Quantum Max Cut on a graph with 6 vertices and 10 edges, with weights

On 6 qubits, hᵢⱼ = (1 − SWAPᵢⱼ)/2 projects on a singlet. Bound the top eigenvalue λ of Σ w hᵢⱼ over the 10 edges:
w = 3 on 1–2, 1–4, 2–3, 3–4
w = 2 on 5–6
w = 1 on 2–4, 2–5, 2–6, 4–5, 4–6

Bounds are rounded outwards (lower ones down, upper ones up). Percentages come from the printed bounds, and the share of λ that the matching achieves is rounded down.

Any state's score bounds λ from below. A maximum cut, {1,3,5,6} | {2,4}, misses 2–4, 5–6, and scores 16/2 as a product state. Singlets on the matching 1–4, 2–3, 5–6 leave 1/4 on the other edges, and score 8 + 11/4 = 10.75.

From above, a star of d edges has Σh ≤ (d+1)/2, so the positive parts of 2⟨h⟩ − 1 form a fractional matching. Its dual, yᵢ + yⱼ ≥ w with y = 3 on {2,4} and 2 on {5} (0 elsewhere), gives λ ≤ (19 + 8)/2 = 13.5.

Squares of Hermitian operators are nonnegative, and expand by h² = h and {hᵢⱼ, hᵢₖ} = (hᵢⱼ + hᵢₖ − hⱼₖ)/2. Images are under the 8 symmetries generated by (1 3), (5 6) and (2 4).
  (3 − 2(h₁₂ + h₁₄))² = 9 − 6(h₁₂ + h₁₄) − 2h₂₄, weight 3, 2 images
  (3 − 2(h₂₅ + h₂₆ + h₅₆))² = 9 − 6(h₂₅ + h₂₆ + h₅₆), weight 1, 2 images
The weighted sum is ≥ 0, with constant 2×3×9 + 2×9 = 72. Each coefficient of −h should reach 6w:
  1–2, 1–4, 2–3, 3–4: 3×6 = 18
  2–4: 2×3×2 = 12
  2–5, 2–6, 4–5, 4–6: 6
  5–6: 2×6 = 12
So λ ≤ 72/6 = 12.

An eigenstate of total spin 0 attains this, so λ = 12 exactly, and the stars are 13% off. At level k of a hierarchy, a semidefinite program finds the best sum of squares of degree-k polynomials in Paulis or swaps:
  Pauli level 1 (6 moments): λ ≤ 15.2501, 27% off
  swap level 1 (18 moments): λ ≤ 12.00001, <0.001% off

Total spin 3 scores 0. For each lower total spin S, the top eigenvalue, and its bound from swap level 1 with ⟨hS²⟩ = S(S+1)⟨h⟩ imposed:
  S = 2, irrep [5,1], dimension 6 − 1 = 5: x/2 ≈ 6.646, where x² − 16x + 36 = 0; bound 6.646
  S = 1, irrep [4,2], dimension 15 − 6 = 9: x/2 ≈ 10.459, where x³ − 40x² + 468x − 1440 = 0; bound 10.482
  S = 0, irrep [3,3], dimension 20 − 15 = 5: 12; bound 12.001
Only S = 0 has a bound reaching λ.

By the printed squares alone, the matching achieves 10.75/12 ≥ 89.5% of λ.